Ising model on the square lattice, with J₁, J₂ and Y

The infinite square lattice consists of the integer points (x, y), with metric R² = x² + y². Each site has a spin σ = ±1, and H = Σ J σᵢσⱼ + Σ Y σᵢσⱼσₖσₗ, counting each pair once, with couplings labelled by symmetry class. Y acts on every image of the 4-site cluster (−1,0), (0,0), (1,0), (0,1) (4 per site).

class | R² | example | pairs per site
1 | 1 | (0,0) to (1,0) | 2
2 | 2 | (0,0) to (1,1) | 2

Bound the ground-state energy per site, E₀, for (J₁, J₂, Y) = (−2, 1, 1), (3, −1, −1) and (−3, 3, −1).

With spatial averages C = ⟨σᵢσⱼ⟩ and U = ⟨σᵢσⱼσₖσₗ⟩, the energy per site is E = 2J₁C₁ + 2J₂C₂ + 4YU. An inequality that holds in every state of a small cluster can be averaged over all the cluster's symmetry images. That makes it a linear constraint on these moments in any configuration, periodic or not. Below, a, b, c, … are the values on a cluster's sites, in order, and brackets give the classes of their pairs. Each step adds a constraint that the last optimum violates, and minimizes E again. The steps were picked from a wider search, with the final certificate known.

For (−2, 1, 1), E = −4C₁ + 2C₂ + 4U. Term by term, E ≥ −10 at the moments (C₁, C₂, U) = (1, −1, −1).
On the right triangle a (0,0), b (1,0), c (0,1) [ab, ac in class 1; bc in 2], ⟨(b+c−a)²⟩ = 3 − 4C₁ + 2C₂ ≥ 1, as the sum is odd, so L₁ = 1 − 2C₁ + C₂ ≥ 0. It was −2 at the last optimum; now linear programming gives E ≥ −6 at (1, 1, −1).
On the 4-site cluster a (−1,0), b (0,0), c (1,0), d (0,1), add these lines, whose means follow the arrows:
  −(ab + bc) → −2C₁
  −(ad + cd) → −2C₂
  2abcd → 2U
Over 2⁴ states the least sum is −2, so L₂ = 1 − C₁ − C₂ + U ≥ 0. It was −2, but (1/3, −1/3, −1) still reaches −6.
On the centred square a (0,−1), b (−1,0), c (0,0), d (1,0), e (0,1), add:
  ab + ad + be + de → 4C₂
  2(abcd + abce + acde + bcde) → 8U
Over 2⁵ states the least sum is −4, so L₃ = 1 + C₂ + 2U ≥ 0. It was −4/3; now E ≥ −4 at (1/2, 0, −1/2).
The certificate is E + 4 = (3/2)L₁ + L₂ + (3/2)L₃, in which no term is negative. From above, a search of periodic cells suggests σ = −1 only where y ≡ 0, 1 mod 4 (4-site cell). Per cell 2 of 8 and 4 of 8 pairs are antiparallel, which matches the optimum, so E₀ = −4.
Relative to the ordering energy (a uniformly random configuration’s energy minus this one’s), 4, the gap went 150%, 50%, 50%, 0, and dropping one constraint reopens it to 50% (L₁), 50% (L₂) or 50% (L₃). The simpler choice of σ = −1 only where y ≡ 0 mod 2 (2-site cell) has moments (0, −1, 0), so the certificate's nonzero term is L₂ = 2, and it lies 2 above the lower bound.

For (3, −1, −1), E = 6C₁ − 2C₂ − 4U. With L₁ to L₃, E ≥ −12 at (−1, 1, 1).
On the sites of L₂, add:
  ab + bc → 2C₁
  −(ad + cd) → −2C₂
  −2abcd → −2U
Over 2⁴ states the least sum is −2, so L₄ = 1 + C₁ − C₂ − U ≥ 0. It was −2; now E ≥ −8 at (−1, −1, 1).
On the sites of L₁, (a+b+c)² ≥ 1 gives L₅ = 1 + 2C₁ + C₂ ≥ 0. It was −2; now E ≥ −16/3 at (−1/3, −1/3, 1).
On the sites of L₃, add:
  ab + ad + be + de → 4C₂
  −2(abcd + abce + acde + bcde) → −8U
Over 2⁵ states the least sum is −4, so L₆ = 1 + C₂ − 2U ≥ 0. It was −4/3; now E ≥ −5 at (−1/2, 0, 1/2).
The certificate is E + 5 = (7/2)L₄ + (5/4)L₅ + (1/4)L₆. Take σ = −1 only where 2x + y ≡ 0, 1 mod 4 (4-site cell). Per cell 6 of 8 and 4 of 8 pairs are antiparallel, which matches the optimum, so E₀ = −5.
Relative to the ordering energy, 5, the gap went 140%, 60%, 6.7%, 0, and dropping one constraint reopens it to 140% (L₄), 33% (L₅) or 6.7% (L₆). For general couplings the multipliers are (J₁ − 2J₂ − 2Y)/2 on L₄, (3J₁ + 2J₂ + 2Y)/4 on L₅ and (2J₂ − J₁ − 6Y)/4 on L₆. Varying J₂ alone, the proof holds for −3/2 ≤ J₂ ≤ 5/2. Below −3/2 the structure is beaten by σ = −1 only where x + y ≡ 0 mod 2 (2-site √2×√2 cell), with moments (−1, 1, −1). Above 5/2 it is beaten by σ = −1 only where y ≡ 0 mod 2 (2-site cell), with moments (0, −1, 0).

For (−3, 3, −1), E = −6C₁ + 6C₂ − 4U. With L₁ to L₆, E ≥ −6 at (0, −1, 0).
The certificate is E + 6 = 3L₁ + 2L₆ + (1 + C₂). Take σ = −1 only where y ≡ 0 mod 2 (2-site cell). Per cell 2 of 4 and 4 of 4 pairs are antiparallel, which matches the optimum, so E₀ = −6.
Relative to the ordering energy, 6, dropping one constraint reopens the gap to 100% (L₁) or 67% (L₆). As U = −(1/2)L₆ + (1/2)(1 + C₂), any configuration within ε of E₀ has −(1/4)ε ≤ U ≤ (1/2)ε.

The searches whose results were kept took 0.04 s, with candidate clusters and inequalities already listed.